An image state outside a metal in a pressing field

The image charge is 1, and its plane lies β = 0.5 behind the wall, so v = 0.25/(z + 0.5). In atomic units H = −½ d²/dz² + V on the continuum z > 0, with a hard wall at 0 and V = −v + 0.002z. Enclose E, the third level.

Bounds are rounded outwards (lower ones down, upper ones up), and coefficients so as to lower each tangent and raise the parabola. Gaps and percentages come from the printed numbers.

Near 0, v ≈ 0.5 − z, and far out v ≈ 0.25/z − 0.125/z². Since V ≥ −0.25/z, the Coulomb level with two nodes, n = 3, gives E ≥ −0.25²/(2·3²) = −1/288. V is convex in 1/z, so it lies above its tangent at z = 14, 0.0554 − 0.6251/z. Hence E ≥ 0.0554 − 0.6251²/(2·3²) ≥ 0.03369. V is concave in z², so it lies below the parabola 0.00716 + 0.00005332z² that touches at z = 23. Its frequency is ω = √0.00010664, so E ≤ 0.00716 + 5.5ω ≤ 0.06396.

Some values, each from the unrounded v:
z | z·v | V | tangent | parabola
0.6 | 0.136 | −0.226 | −0.986 | 0.00718
2 | 0.200 | −0.0960 | −0.257 | 0.00737
5 | 0.227 | −0.0355 | −0.0696 | 0.00849
10 | 0.238 | −0.00381 | −0.00711 | 0.0125
20 | 0.244 | 0.0278 | 0.0241 | 0.0285
30 | 0.246 | 0.0518 | 0.0346 | 0.0551
50 | 0.248 | 0.0950 | 0.0429 | 0.140
100 | 0.249 | 0.198 | 0.0491 | 0.540

Temple's E ≥ ⟨H⟩ − variance/(ρ − ⟨H⟩) needs a floor ρ under all but three levels. The tangent at z = 18, with n = 4, gives 0.07163 − 0.8847²/(2·4²) ≥ 0.04717, which is below E. Counting nodes in a staircase below V gives ρ = 0.0695.

Lehmann's and Ritz's bounds from z (1 + αz)exp(−αz), with a geometric sequence of α chosen afresh in each row. The moments (uncertified) are Ritz's, and the variance is that of the mixture with the highest Temple bound. Gaps are relative to the last ⟨v⟩.
functions | first α | ratio | ⟨z⟩ | ⟨v⟩ | variance | lower | upper | gap/⟨v⟩ | seconds, given the α
3 | 0.17 | 1.3 | 24.6 | 0.0172 | 1.2e-4 | 0.0469 | 0.0550 | 0.44 | 0.02
4 | 0.2 | 1.2 | 23.3 | 0.0178 | 6.3e-5 | 0.0496 | 0.0536 | 0.22 | 0.03
5 | 0.2 | 1.3 | 22.4 | 0.0178 | 3.0e-5 | 0.0510 | 0.0527 | 0.091 | 0.03
7 | 0.2 | 1.2 | 20.7 | 0.0186 | 4.4e-6 | 0.05146 | 0.05168 | 0.012 | 0.04
10 | 0.2 | 1.2 | 20.6 | 0.0186 | 3.9e-6 | 0.051617 | 0.051657 | 0.0022 | 0.05
14 | 0.1 | 1.2 | 20.6 | 0.0186 | 2.9e-8 | 0.0516448 | 0.0516465 | 9.1e-5 | 0.07
19 | 0.1 | 1.2 | 20.6 | 0.0186 | 1.2e-9 | 0.051646240 | 0.051646301 | 3.3e-6 | 0.08

So 0.051646240 ≤ E ≤ 0.051646301. Half of the variance comes from z < 23 with three functions, and from z < 45 with 19. Relative to ⟨v⟩, the earlier lower bounds fall short of the best upper one by 296% (Coulomb) and 96.5% (tangent).

Varying β:
β | tangent | parabola | lower | upper
0.175 | 0.03331 | 0.06381 | 0.050247 | 0.050260
0.35 | 0.03352 | 0.0639 | 0.051068 | 0.051074
0.5 | 0.03369 | 0.06396 | 0.051646 | 0.051647
0.7 | 0.03391 | 0.06406 | 0.052293 | 0.052295
1.4 | 0.0346 | 0.06435 | 0.053978 | 0.053980